Spectral gap of a quantum graph with twelve vertices and 17 wires

The wires are AC, AK, BC, DL, EH, FG, FI, HI, IJ of length 1; AB, BJ, DE, GH, GJ of length 2; BD, CE, CF of length 4. The Hamiltonian is −d²/dx², with ψ continuous and outgoing slopes that add up to zero at each vertex, so λ₁ = 0. Bound the gap λ₂. Which wire's length matters most?

Bounds are rounded outwards (lower ones down, upper ones up). Percentages and ratios come from the printed bounds.

Cutting AK or DL disconnects the graph, so rearrangement compares it only with an interval of the same length 31 (Nicaise): λ₂ ≥ π²/961 ≥ 0.0102.

From above, take ψ linear on each wire, with A = 2, B = 2, C = 1, D = 10, E = 2, F = −7, G = −7, H = −4, I = −6, J = −5, K = 2, L = 11.

wire | ℓ | ∫ψ′² | ∫ψ | ∫ψ²
AB | 2 | 0 | 4 | 8
AC | 1 | 1 | 3/2 | 7/3
AK | 1 | 0 | 2 | 4
BC | 1 | 1 | 3/2 | 7/3
BD | 4 | 16 | 24 | 496/3
BJ | 2 | 49/2 | −3 | 38/3
CE | 4 | 1/4 | 6 | 28/3
CF | 4 | 16 | −12 | 172/3
DE | 2 | 32 | 12 | 248/3
DL | 1 | 1 | 21/2 | 331/3
EH | 1 | 36 | −1 | 4
FG | 1 | 0 | −7 | 49
FI | 1 | 1 | −13/2 | 127/3
GH | 2 | 9/2 | −11 | 62
GJ | 2 | 2 | −12 | 218/3
HI | 1 | 4 | −5 | 76/3
IJ | 1 | 1 | −11/2 | 91/3
all | 31 | 561/4 | −3/2 | 740

With its mean removed, λ₂ ≤ (561/4)/(740 − (−3/2)²/31) = 1581/8341 ≤ 0.1896.

On all such functions, ∫ψ′² − 0.18∫ψ² has the diagonal (2.26, 1.71, 1.9, 1.33, 1.33, 1.89, 1.7, 2.26, 2.82, 1.7, 0.94, 0.94) and the off-diagonals −1.03 for ℓ = 1, −0.56 for ℓ = 2 and −0.37 for ℓ = 4. Of its pivots 2.26, 1.57, 0.379, 1.00, 0.239, −0.133, 9.71, 9.41, 3.24, 2.74, 0.135, 0.041, one is negative, so these functions' gap exceeds 0.18. The rest of a general ψ vanishes at the vertices, adds its energy without a cross term, and costs at least π²/16. By Cauchy–Schwarz, 1/λ₂ ≤ 1/0.18 + 16/π², so λ₂ ≥ 0.1393. Dividing the wires into equal elements, the same two arguments give:

length | nodes | lower | upper | width/upper | time
1 | 26 | 0.1695 | 0.1725 | 1.7% | 3 ms
1/2 | 57 | 0.16994 | 0.17068 | 0.43% | 5 ms
1/4 | 119 | 0.17004 | 0.17023 | 0.11% | 10 ms
1/8 | 243 | 0.170066 | 0.170112 | 0.027% | 40 ms

On a wire of length ℓ, a solution of energy k² is fixed by its end values, which allows an exact count. The number of levels below k² is Σ⌊kℓ/π⌋ plus the number of negative Gaussian pivots of the vertex matrix with diagonal Σ cot kℓ and off-diagonals −1/sin kℓ.

Here every kℓ is below π, so only the pivots count.

k | pivots, A to L | count
0.4124 | 5.50, 3.72, 0.674, 1.81, −2.12, 7.25, 3.28, 6.36, 5.56, 5.11, 0.357, 6.9×10⁻⁶ | 1
0.41241 | 5.50, 3.72, 0.674, 1.81, −2.12, 7.24, 3.27, 6.36, 5.56, 5.11, 0.357, −0.00013 | 2

The count alone gives 0.1700737 ≤ λ₂ ≤ 0.1700821, and its lower bound is 17 times the first one.

Shortening a wire cannot lower λ₂. Here each in turn loses a length of 1/2.

wire | trial ψ at its vertices | new λ₂ ≥ | new λ₂ ≤ | change of midpoint
BD | 2, 10 | 0.17998 | 0.17999 | +5.8%
CF | 1, −7 | 0.17417 | 0.17418 | +2.4%
DE | 10, 2 | 0.18378 | 0.18379 | +8.1%
BJ | 2, −5 | 0.17530 | 0.17531 | +3.1%
EH | 2, −4 | 0.18756 | 0.18757 | +10%
GH | −7, −4 | 0.17469 | 0.17470 | +2.7%
GJ | −7, −5 | 0.17404 | 0.17405 | +2.3%
HI | −4, −6 | 0.17524 | 0.17525 | +3.0%
AC | 2, 1 | 0.17029 | 0.17030 | +0.13%
BC | 2, 1 | 0.17091 | 0.17092 | +0.49%
CE | 1, 2 | 0.17048 | 0.17049 | +0.24%
DL | 10, 11 | 0.17967 | 0.17968 | +5.6%
FI | −7, −6 | 0.17464 | 0.17465 | +2.7%
IJ | −6, −5 | 0.17268 | 0.17269 | +1.5%
AB | 2, 2 | 0.17023 | 0.17024 | +0.09%
AK | 2, 2 | 0.17013 | 0.17014 | +0.03%
FG | −7, −7 | 0.17424 | 0.17425 | +2.5%

Among these, the largest rise is 10%, for EH.